Rydberg blockade on a king's graph with vacancies (18 atoms), at detuning Δ = 1

18 atoms sit on a square grid of spacing 1 (dots are empty):
  1  2  3  4  5  6
  7  8  .  9 10  .
  . 11 12 13 14  .
 15 16  .  . 17 18
A radius of 1.6 blockades 37 pairs. No such pair may be doubly excited. In units of half the Rabi frequency, H = −Σ σˣᵢ − Δk on the allowed configurations, where k counts excited atoms and Δ = 1. Bound the lowest energy E₀.

Bounds, including those on Hψ/ψ, ⟨k⟩ and the cliques' levels, are rounded outwards (lower ones down, upper ones up). Widths come from the printed bounds.

Keeping the blockade only inside the cliques {1,2,7,8}, {3,4}, {5,6,10}, {9,12,13}, {11,15,16}, {14,17,18} enlarges the space, which can only lower the energy. Each clique is then a superatom whose drive grows as √size, with lowest level −(1 + √(1 + 4×4))/2 > −2.562, −(1 + √(1 + 4×3))/2 > −2.303 and −(1 + √(1 + 4×2))/2 = −2, so E₀ ≥ −2.562 − 4×2.303 − 2 = −13.774.

Off-diagonal elements are ≤ 0, so E₀ ≥ min Hψ/ψ for any ψ > 0 (Barta). The N(k) configurations with k excitations leave at most F(k) atoms free to be excited. Take ψ = 0.8ᵏ. Then Hψ/ψ (last column) is lowest for an excited set that leaves the most free:
k | N | such a set | its free atoms | F | −k/0.8 − k − 0.8F ≥
0 | 1 | {} | {1…18} | 18 | −14.4
1 | 18 | {6} | {1,2,3,4,7,8,9,11…18} | 15 | −14.25
2 | 116 | {4,6} | {1,2,7,8,11…18} | 12 | −14.1
3 | 335 | {4,6,15} | {1,2,7,8,12,13,14,17,18} | 9 | −13.95
4 | 446 | {4,6,13,18} | {1,2,7,8,11,15,16} | 7 | −14.6
5 | 246 | {4,6,13,15,18} | {1,2,7,8} | 4 | −14.45
6 | 45 | {1,3,5,11,13,18} | {} | 0 | −13.5
So this ψ gives E₀ ≥ −14.60. From above, ψ = 0.8ᵏ weights the rows by N×0.64ᵏ ≈ 1, 11.5, 47.5, 87.8, 74.8, 26.4, 3.09. The unrounded weights give ⟨k⟩ ≥ 3.251, so E₀ ≤ −(1 + 2/0.8)⟨k⟩ ≤ −11.37.

Now let ψ be any function of k. Barta gives E₀ ≥ −14.27 if every ratio r(k) = ψ(k+1)/ψ(k) has F(k)r(k) ≤ 14.27 − k − k/r(k−1). Rounding each down:
  r(0) = 14.27/18 → 0.792
  r(1) = (14.27 − 1 − 1/0.792)/15 → 0.8
  r(2) = (14.27 − 2 − 2/0.8)/12 → 0.814
  r(3) = (14.27 − 3 − 3/0.814)/9 → 0.842
  r(4) = (14.27 − 4 − 4/0.842)/7 → 0.788
  r(5) = (14.27 − 5 − 5/0.788)/4 → 0.731
and finally 14.27 − 6 − 6/0.731 ≈ 0.062 ≥ 0. This is a tridiagonal eigenproblem with squared off-diagonals (k+1)F(k) = 18, 30, 36, 36, 35, 24. Rayleigh's upper bound replaces F(k) by its mean (k+1)N(k+1)/N(k), giving 18, 2²×116/18 ≈ 25.8, 3²×335/116 ≈ 26.0, 4²×446/335 ≈ 21.3, 5²×246/446 ≈ 13.8, 6²×45/246 ≈ 6.59.

Barta's and Rayleigh's bounds, each optimized separately, with parameters counted after symmetry and widths relative to the 5.9858 that driving provably gains below −6:
  ψ(k), from the two tridiagonal eigenvalues (6 parameters): [−14.2609, −11.4320], 47%
  a factor per excited atom (18 parameters): [−13.5235, −11.8948], 27%
  × a function of k (23 parameters): [−13.0774, −11.9039], 20%
  × a factor per free atom (37 parameters, 0.4 s): [−12.3253, −11.9760], 5.8%
  × pair factors at distance 2 in the blockade graph (74 parameters, 1 s): [−12.2286, −11.9782], 4.2%
  eigenvector (all 1207 configurations): [−11.9859, −11.9858]

Elsewhere ψ(k) gives [−3.88, −3.61] at Δ = −4, [−10.61, −8.63] at Δ = 0, [−18.64, −15.34] at Δ = 2 and [−121.19, −120.32] at Δ = 20. For large Δ the ends approach −6Δ − 24/Δ and −6Δ − 6.59/Δ.